An electron in a layer with image forces, an electric field and a Neumann wall: local-energy bounds

In effective atomic units, H = −½ d²/dz² + 0.25/z + 0.005z acts in the 1D continuum region 0 < z < 10, with ψ = 0 at z = 0 and ∂ψ/∂z = 0 at z = 10. The 1/z term is the repulsion from an image charge. The electric force is 0.005, towards the left wall. Bound E, the lowest level, from both sides.

Bounds, including intermediate ones, are rounded outwards (lower ones down, upper ones up). Gaps and shortfalls come from the printed numbers.

Since 0.25/z + 0.005z ≥ 0.0706, and the lowest level without it is at least 0.01233, E ≥ 0.08293.

Put z = 10x and write ψ = f(x). On 0 < x < 1,
  Hf = [−x f″ + (5 + 10x²)f]/(200x).
The boundary conditions are f(0) = 0 and f′(1) = 0. If f > 0 inside, E lies between the extremes of the local energy e = Hf/f (Barta). For e to stay finite, f needs f″(0) = 5f′(0).

Degree 3 allows:
  f = x(2 + 5x − 4x²) = 2x + 5x² − 4x³,
  f′ = 2 + 10x − 12x²,
  f″ = 10 − 24x,
  200x·Hf = 49x² + 50x⁴ − 40x⁵,
  e = (49 + 50x² − 40x³)/(400 + 1000x − 800x²).
Expand both polynomials in x^j(1 − x)^(3 − j):
j | numerator | denominator | ratio
0 | 49 | 400 | 0.1225
1 | 147 | 2200 | 0.0668
2 | 197 | 2400 | 0.0821
3 | 59 | 600 | 0.0983
The denominators are positive, so f has no other zero and e is a weighted mean of the ratios. Rows 1 and 0 prove 0.0668 ≤ E ≤ 0.1225. Subdivision sharpens that to 0.0806 ≤ E ≤ 0.1225, with e least near x = 0.47.

Degree 8 does better:
  f = x(38 + 95x − 32x² − 120x³ + 43x⁴ + 78x⁵ − 65x⁶ + 15x⁷) = 38x + 95x² − 32x³ − 120x⁴ + 43x⁵ + 78x⁶ − 65x⁷ + 15x⁸,
  f′ = 38 + 190x − 96x² − 480x³ + 215x⁴ + 468x⁵ − 455x⁶ + 120x⁷,
  f″ = 190 − 192x − 1440x² + 860x³ + 2340x⁴ − 2730x⁵ + 840x⁶,
  200x·Hf = 667x² + 1660x³ − 510x⁴ − 2445x⁵ + 1920x⁶ − 735x⁷ + 855x⁸ − 650x⁹ + 150x¹⁰,
  e = (667 + 1660x − 510x² − 2445x³ + 1920x⁴ − 735x⁵ + 855x⁶ − 650x⁷ + 150x⁸)/(7600 + 19000x − 6400x² − 24000x³ + 8600x⁴ + 15600x⁵ − 13000x⁶ + 3000x⁷).
Expand both polynomials in x^j(1 − x)^(8 − j):
j | numerator | denominator | ratio
0 | 667 | 7600 | 0.087763
1 | 6996 | 79800 | 0.087669
2 | 29786 | 339400 | 0.087761
3 | 66707 | 762200 | 0.087519
4 | 86835 | 989600 | 0.087748
5 | 67747 | 772600 | 0.087687
6 | 31606 | 361200 | 0.087503
7 | 8206 | 93600 | 0.087671
8 | 912 | 10400 | 0.087692
Rows 6 and 0, rounded outwards, prove 0.087502 ≤ E ≤ 0.087764. Subdivision sharpens that to 0.087626 ≤ E ≤ 0.087764, with e least near x = 0.77.

The next level is Δ ≈ 0.116 higher. Polynomials fitted to flatten e about a numerical solution's energy, checked exactly, give:
degree | lower | upper | gap/Δ | seconds
5 | 0.0849 | 0.0893 | 0.038 | 0.006
7 | 0.08749 | 0.08780 | 0.0027 | 0.02
9 | 0.0876444 | 0.0876523 | 6.8e-5 | 0.02
11 | 0.087648294 | 0.087648360 | 5.7e-7 | 0.02

At E ≈ 0.08765 the eigenfunction's series begins x + 2.5x² − 0.838x³ − 3.17x⁴ + 1.19x⁵, and f/38 begins x + 2.5x² − 0.842x³ − 3.16x⁴ + 1.13x⁵. The printed f of degree 8 has ⟨z⟩ ≈ 7.292, against 7.292 for the eigenfunction (both uncertified). Its bounds are 0.0012 Δ apart, while its mean energy is only 5.9e-9 Δ above E (from unrounded values). The comparison bound falls short of the best upper bound by 0.041 Δ (potential's minimum).

Local-energy bounds on the same level with ∂ψ/∂z = −σψ at z = 10:
σ | lower | upper
0 | 0.08764 | 0.08765
0.1 | 0.09686 | 0.09687
1 | 0.12145 | 0.12146
∞ (ψ = 0) | 0.13234 | 0.13235